Casimir bounds for a Heisenberg magnet in a field on a graph of six sites and six bonds

Site i has spin sᵢ and spin vector Sᵢ (ħ = 1). Enclose the lowest eigenvalue E₀ of
  (a) H = 3S₁·S₂ + S₂·S₃ + S₂·S₄ + 3S₃·S₅ + S₄·S₅ + 3S₄·S₆ − Σᵢ Sᵢᶻ, with all spins 1/2
  (b) H = 2S₁·S₂ + 3S₂·S₃ + 3S₂·S₄ − S₃·S₅ + 3S₄·S₅ + 2S₄·S₆ − 5Σᵢ Sᵢᶻ, with spin 2 on sites 1 and 6; 1 on sites 2, 3, 4 and 5

Bounds are rounded outwards (lower ones down, upper ones up). Percentages come from the rounded numbers as printed.

(a) Giving each term its own lowest eigenvalue, E₀ ≥ −12. Larger blocks can do better, and the addition of angular momenta solves some of them.

If the spins of two groups of sites add up to p ≥ q, the scalar product of their spin vectors is at least −q(p + 1). Two groups of sites whose spins add up to p and q have, at total spin S, a scalar product of at least [S(S+1) − p(p+1) − q(q+1)]/2. When a block's field μ equals one of its allowed values of S, S(S+1)/2 − μS is least there. Allowing single bonds to take shares of the field, write H as the sum of the left sides in
  2S₁·S₂ ≥ −2·(1/2)·(3/2) = −3/2
  S₁·S₂ − (S₁ + S₂)ᶻ ≥ (2 − 2·(3/4))/2 − 1 = −3/4
  S₂·S₃ ≥ −(1/2)·(3/2) = −3/4
  S₂·S₄ ≥ −3/4
  2S₃·S₅ ≥ −3/2
  S₃·S₅ − (S₃ + S₅)ᶻ ≥ −3/4
  S₄·S₅ ≥ −3/4
  2S₄·S₆ ≥ −3/2
  S₄·S₆ − (S₄ + S₆)ᶻ ≥ −3/4
The shared terms add up: 2 + 1 = 3 for S₁·S₂, S₃·S₅, S₄·S₆. So E₀ ≥ −9.

Allowing stars (a site with some of its neighbours), write H as the sum of the left sides in
  S₁·S₂ ≥ −3/4
  S₁·S₂ − (S₁ + S₂)ᶻ ≥ −3/4
  S₃·S₅ ≥ −3/4
  S₃·S₅ − (S₃ + S₅)ᶻ ≥ −3/4
  2S₄·S₆ ≥ −3/2
  S₄·S₆ − (S₄ + S₆)ᶻ ≥ −3/4
  S₂·(S₁ + S₃ + S₄) ≥ −(1/2)·(5/2) = −5/4
  S₅·(S₃ + S₄) ≥ −(1/2)·2 = −1
Here 1 + 1 + 1 = 3 for S₁·S₂, S₃·S₅; 2 + 1 = 3 for S₄·S₆. So E₀ ≥ −15/2 = −7.5. Allowing bipartite blocks (two groups with every bond between them) gains nothing.

For an upper bound, take the state with
  the singlets S₁·S₂ = S₃·S₅ = S₄·S₆ = −3/4
A bond between separate factors of the state gives ⟨Sᵢᶻ⟩⟨Sⱼᶻ⟩. This gives ⟨H⟩ = 3·(−3/4) + 3·(−3/4) + 3·(−3/4) = −27/4 = −6.75.

Hence −7.5 ≤ E₀ ≤ −6.75, a gap of 11% of the trial energy's depth below the spectrum's mean (at 0). Numerically (uncertified) E₀ ≈ −6.8605, so the lower bound has 85% of the slack.

(b) Term by term, E₀ ≥ −71.

Allowing single bonds to take shares of the field, write H as the sum of the left sides in
  3(−S₃·S₅) ≥ −3
  −S₁ᶻ ≥ −2
  −S₆ᶻ ≥ −2
  2[S₁·S₂ − 2(S₁ + S₂)ᶻ] ≥ 2[(6 − 6 − 2)/2 − 4] = −10
  2S₂·S₃ ≥ −2·1·2 = −4
  S₂·S₃ − (S₂ + S₃)ᶻ ≥ (2 − 2·2)/2 − 1 = −2
  3S₂·S₄ ≥ −3·1·2 = −6
  2[S₃·S₅ − 2(S₃ + S₅)ᶻ] ≥ 2[(6 − 2·2)/2 − 4] = −6
  2S₄·S₅ ≥ −4
  S₄·S₅ − (S₄ + S₅)ᶻ ≥ −2
  2[S₄·S₆ − 2(S₄ + S₆)ᶻ] ≥ 2[(6 − 2 − 6)/2 − 4] = −10
Here −3 + 2 = −1 for S₃·S₅; −1 − 2·2 = −5 for S₁ᶻ, S₆ᶻ, S₃ᶻ, S₄ᶻ; −2·2 − 1 = −5 for S₂ᶻ, S₅ᶻ; 2 + 1 = 3 for S₂·S₃, S₄·S₅. So E₀ ≥ −51.

Allowing stars, write H as the sum of the left sides in
  −S₃·S₅ ≥ −1
  (1/3)S₂·S₄ ≥ −(1/3)·1·2 = −2/3
  (5/3)[S₂·(S₁ + S₃) − 3(S₁ + S₂ + S₃)ᶻ] ≥ (5/3)[(12 − 2 − 12)/2 − 9] = −50/3
  S₂·(S₃ + S₄) ≥ −1·3 = −3
  (1/3)S₂·(S₁ + S₃ + S₄) ≥ −(1/3)·1·5 = −5/3
  S₄·(S₂ + S₅) ≥ −3
  (5/3)[S₄·(S₅ + S₆) − 3(S₄ + S₅ + S₆)ᶻ] ≥ −50/3
  (1/3)S₄·(S₂ + S₅ + S₆) ≥ −5/3
Here 1/3 + 1 + 1/3 + 1 + 1/3 = 3 for S₂·S₄; 5/3 + 1/3 = 2 for S₁·S₂, S₄·S₆; 5/3 + 1 + 1/3 = 3 for S₂·S₃; −(5/3)·3 = −5 for S₂ᶻ, S₁ᶻ, S₃ᶻ, S₄ᶻ, S₅ᶻ, S₆ᶻ; 1 + 5/3 + 1/3 = 3 for S₄·S₅. So E₀ ≥ −133/3 ≥ −44.3334. Allowing bipartite blocks gains nothing.

For an upper bound, take the state with
  S₁ + S₃ (spin 3) and S₂ coupled to spin 2 up, with scalar product −4 and ⟨S₁ᶻ⟩ = 16/9, ⟨S₂ᶻ⟩ = −2/3, ⟨S₃ᶻ⟩ = 8/9
  S₅ + S₆ (spin 3) and S₄ coupled to spin 2 up, with scalar product −4 and ⟨S₄ᶻ⟩ = −2/3, ⟨S₅ᶻ⟩ = 8/9, ⟨S₆ᶻ⟩ = 16/9
In a group of sites at its largest spin p, Sᵢ acts as sᵢ/p times the group's spin, and an inner bond gives sᵢsⱼ. The moments follow from a rule: if spins p and q are coupled to total spin S with Sᶻ = S, the first has the mean z component [S(S+1) + p(p+1) − q(q+1)]/(2S + 2). This gives ⟨H⟩ = 2·(−8/3) + 3·(−4/3) + 3·(−2/3)·(−2/3) − (8/9)·(8/9) + 3·(−4/3) + 2·(−8/3) − 5·4 = −3088/81 ≤ −38.1234.

Hence −44.3334 ≤ E₀ ≤ −38.1234, a gap of 16% of the trial energy's depth below the spectrum's mean (at 0). Numerically E₀ ≈ −41.1082, so the lower bound has 52% of the slack.